Six quantum particles joined as a network of 9 bonds: bounds from springs

Six distinguishable particles of mass 1, except that numbers 2 and 6 have mass 4, move in the two-dimensional continuum at zero total momentum. They are bonded along 12, 13, 14, 15, 16, 23, 34, 36, 45, and H = Σpᵢ²/2mᵢ + Σ_bonds v(r), with ħ = 1. Bound the ground-state energy E for v = −1/r and v = r³.

Bounds are rounded outwards (lower ones down, upper ones up), and the constants in their formulas in the safe direction. Percentages come from the printed numbers.

If the kinetic energy is at least Σap², with each p conjugate to its bond, then E is at least the sum of the lowest levels e(a) of ap² + v. The naive split divides each particle's 1/2m equally among its bonds. Any springs kr²/2 on the bonds give a split that wastes nothing: if their ground state has ⟨r²⟩ = D on a bond, then a = kD²/2 and p = Σₗ⟨rₗ·r⟩pₗ/⟨r²⟩ (optimized Hall–Post). In the tables D, a and e are rounded down in turn, and sums count each bond of a row. For k = 1 the normal modes' z = ω² solve (2z − 1)(z − 3)(2z³ − 23z² + 75z − 52) = 0, and are 0.500, 0.944, 3, 4.71, 5.85, so Σω = ΣD ≈ 8.00.
bonds | naive a | D | a
12, 16 | 1/10 + 1/16 = 13/80 | 0.752435 | 0.283079
13 | 1/10 + 1/8 = 9/40 | 0.867709 | 0.376459
14 | 1/10 + 1/6 = 4/15 | 0.932805 | 0.435062
15 | 1/10 + 1/4 = 7/20 | 1.047644 | 0.548778
23, 36 | 1/16 + 1/8 = 3/16 | 0.776309 | 0.301327
34 | 1/8 + 1/6 = 7/24 | 0.996197 | 0.496204
45 | 1/6 + 1/4 = 5/12 | 1.097096 | 0.601809

For v = −1/r, scaling gives e(a) = −1/a. The best springs obey k ∝ 1/D^(3/2), solved by iteration (0.05 s) and rounded.
bond | naive e | e at k = 1 | tuned k | D | a | e
12 (×2) | −6.154 | −3.533 | 1 | 0.8049 | 0.3239 | −3.088
13 | −4.445 | −2.657 | 0.71 | 1.0114 | 0.3631 | −2.755
14 | −3.750 | −2.299 | 0.44 | 1.3930 | 0.4268 | −2.344
15 | −2.858 | −1.823 | 0.29 | 1.8316 | 0.4864 | −2.056
23 (×2) | −5.334 | −3.319 | 0.96 | 0.8274 | 0.3286 | −3.044
34 | −3.429 | −2.016 | 0.42 | 1.4409 | 0.4360 | −2.294
45 | −2.400 | −1.662 | 0.25 | 2.0376 | 0.5189 | −1.928
Summing over bonds gives E ≥ −39.858 (naive), −24.161 (k = 1) and −23.641 (tuned k). Parabolas α + 3.66 kr²/2 that touch v lie above it, so envelope theory gives Σα + Σω ≤ −17.721 + 6.176 × √3.66, and E ≤ −5.905. A Gaussian with variances sD has ⟨H⟩ ≤ 1.5440/s − 10.705/√s, so E ≤ −18.555 at s = 0.0832. Write it as exp(−ρ²/4s). Any function of this hyperradius ρ sees at most −0.61760∇² − 31.236/ρ in 10 dimensions, the operator that reproduces those terms, so E ≤ −19.503. A sum of 50 Gaussians reaches −21.109 (12 s).
Thus −23.641 ≤ E ≤ −21.109. Relative to the best upper bound, the three splits fall short by 89%, 14% and 12%, and the envelope misses by 72%. Tuning the springs closes 17% of the gap left at k = 1.

For v = r³, scaling gives e(a) ≥ 2.18746 a^(3/5). The best springs obey k ∝ √D, solved by iteration (0.05 s) and rounded.
bond | naive e | e at k = 1 | tuned k | D | a | e
12 (×2) | 0.735 | 1.02585 | 0.85 | 0.806084 | 0.276152 | 1.01071
13 | 0.893 | 1.21722 | 0.91 | 0.913575 | 0.379751 | 1.22360
14 | 0.989 | 1.32761 | 0.93 | 0.962512 | 0.430789 | 1.31977
15 | 1.165 | 1.52608 | 0.98 | 1.064913 | 0.555679 | 1.53756
23 (×2) | 0.801 | 1.06503 | 0.87 | 0.828367 | 0.298493 | 1.05901
34 | 1.044 | 1.43660 | 0.96 | 1.027356 | 0.506620 | 1.45461
45 | 1.293 | 1.61292 | 1 | 1.105934 | 0.611545 | 1.62853
Summing over bonds gives E ≥ 8.456 (naive), 11.30219 (k = 1) and 11.30351 (tuned k). Parabolas α + 2.51 kr²/2 that touch v lie below it, so envelope theory gives Σα + Σω ≥ −2.030 + 7.674 × √2.51, and E ≥ 10.127. A Gaussian with variances sD has ⟨H⟩ ≤ 1.9186/s + 30.366 s^(3/2), so E ≤ 11.351 at s = 0.282. Functions of its hyperradius see at most −0.76744∇² + 0.89503 ρ³ in 10 dimensions, so E ≤ 11.336. A sum of 50 Gaussians reaches 11.322 (2.8 s).
Thus 11.30351 ≤ E ≤ 11.322. Relative to the best upper bound, the three splits fall short by 25%, 0.17% and 0.16%, and the envelope misses by 11%. Tuning the springs closes 7% of the gap left at k = 1.